Building a superpotential for a Gaussian shell, one function at a time

In the continuum in three dimensions, H = −∇² + V(r) (ħ = 1, mass ½), with V(r) = −10e^(−(r − 5)²). Bound the lowest level E with ℓ = 0 and with ℓ = 1 by factorizing H. Errors are relative to the binding energy.

Bounds are rounded outwards (lower ones down, upper ones up). Errors come from the printed numbers, unless stated otherwise.

For ℓ = 0 and any φ(r), let A = d/dr − 1/r + φ. On reduced radial functions H = A†A + L, where L = V + φ′ + 2φ/r − φ², so E ≥ inf L (Barta), as A†A ≥ 0. If the solution of Au = 0 has a finite norm and energy, it gives the upper bound ⟨L⟩. Maximizing inf L is a convex problem. Of 27 candidate terms, each step adds the one that does best and can be rounded and proved in interval arithmetic, with near ties going to the shorter formula. A few of the others, picked by rank, are compared with it, using unrounded and uncertified optima. The tables give each step's bounds, L at a few radii, and the time to round and prove the lower bound. Errors are measured from the middle of the node count's interval.

1. Alone, a constant leaves an error of 38%. Using r/√(400 + r²) instead would make it about the same, and using r/(400 + r²) instead would make it about the same. With φ = 0.2, L = 0.4/r − 0.04 − 10e^(−(r − 5)²) ≥ −9.97, tightest at r ≈ 5.0. Here u = r exp(−0.2r).
2. Adding r e^(−0.5r) removes 31% of the error. That gain would be 68% as large with r e^(−0.04r²), 4.9% with e^(−0.05r) and under 1% with 1/r. With φ = 3 − 7r e^(−0.5r), L = 6/r − 9 − 21e^(−0.5r) + 45.5r e^(−0.5r) − 10e^(−(r − 5)²) − 49r²e^(−r) ≥ −9.11, tightest at r ≈ 5.0 and ∞. Here u = r exp(−3r − 28e^(−0.5r) − 14r e^(−0.5r)).
3. Adding e^(−0.05r) removes 13% of the error. That gain would be 99.7% as large with 1/(20 + r), 33% with r e^(−0.2r) and 7.9% with 1/r. With φ = −2 − 12r e^(−0.5r) + 9.3e^(−0.05r), L = −4/r − 4 + 18.6e^(−0.05r)/r + 36.735e^(−0.05r) − 86.49e^(−0.1r) − 36e^(−0.5r) − 42r e^(−0.5r) + 223.2r e^(−0.55r) − 10e^(−(r − 5)²) − 144r²e^(−r) ≥ −8.87, tightest at r ≈ 1.9 and 5.0.

A validated node count gives −7.216 < E < −7.215.
step | lower | error | upper | error | L(4) | L(4.5) | L(5) | L(5.5) | L(6) | time
1 | −9.97 | 38% | −1.84 | 74% | −3.62 | −7.74 | −9.96 | −7.76 | −3.65 | 10 ms
2 | −9.11 | 26% | −6.34 | 12% | −3.75 | −7.11 | −9.10 | −7.10 | −3.50 | 20 ms
3 | −8.87 | 23% | u ∉ L² | – | −3.65 | −6.77 | −8.86 | −7.21 | −4.10 | 40 ms

Refitting without one term multiplies the final unrounded error by 1.0 (a constant), 1.7 (r e^(−0.5r)) and 1.1 (e^(−0.05r)). At step 3 the dual optimum (uncertified), the lowest-energy distribution that these terms can't rule out, puts probabilities 0.0619, 0.9367 and 0.0014 at r ≈ 1.93, 5.03 and 203. Its ⟨r⟩ ≈ 5.12 and ⟨V⟩ ≈ −9.36 compare with the true 5.00 and −8.42.

For ℓ = 1, L = V + φ′ + 4φ/r − φ².

1. Alone, r/√(400 + r²) leaves an error of 37%. Using r/(400 + r²) instead would make it about the same, and using r e^(−0.0025r²) instead would make it about the same. With φ = 2r/√(400 + r²), L = 10/√(400 + r²) − 10e^(−(r − 5)²) − 4r²/(400 + r²) − 2r²/(400 + r²)^(3/2) ≥ −9.76, tightest at r ≈ 5.0. Here u = r² exp(−2√(400 + r²)).
2. Adding r e^(−0.5r) removes 6.5% of the error. That gain would be 75% as large with r e^(−0.04r²). With φ = 3r/√(400 + r²) − r e^(−0.5r), L = 15/√(400 + r²) − 5e^(−0.5r) + 0.5r e^(−0.5r) − 10e^(−(r − 5)²) − 9r²/(400 + r²) + 6r²e^(−0.5r)/√(400 + r²) − r²e^(−r) − 3r²/(400 + r²)^(3/2) ≥ −9.59, tightest at r ≈ 5.0. Here u = r² exp(−3√(400 + r²) − 4e^(−0.5r) − 2r e^(−0.5r)).
3. Adding 1/(5 + r) removes 39% of the error. That gain would be 81% as large with a constant. With φ = −2r/√(400 + r²) − 17r e^(−0.5r) + 77/(5 + r), φ′ = −800/(400 + r²)^(3/2) + 8.5(r − 2)e^(−0.5r) − 77/(5 + r)² and L ≥ −8.64, tightest at r ≈ 2.3 and 5.0.

A validated node count gives −7.134 < E < −7.133.
step | lower | error | upper | error | L(4) | L(4.5) | L(5) | L(5.5) | L(6) | time
1 | −9.76 | 37% | −3.70 | 48% | −3.35 | −7.50 | −9.76 | −7.59 | −3.54 | 10 ms
2 | −9.59 | 34% | −4.59 | 36% | −3.36 | −7.39 | −9.59 | −7.42 | −3.39 | 40 ms
3 | −8.64 | 21% | u ∉ L² | – | −4.54 | −7.00 | −8.63 | −6.76 | −3.63 | 60 ms

At step 3 the dual optimum (uncertified), the lowest-energy distribution that these terms can't rule out, puts probabilities 0.007, 0.012, 0.943 and 0.038 at r ≈ 0.556, 2.31, 5.03 and 10.7. Its ⟨r⟩ ≈ 5.18 and ⟨V⟩ ≈ −9.42 compare with the true 5.00 and −8.42.

These factorizations alone put the excitation energy below 4.3.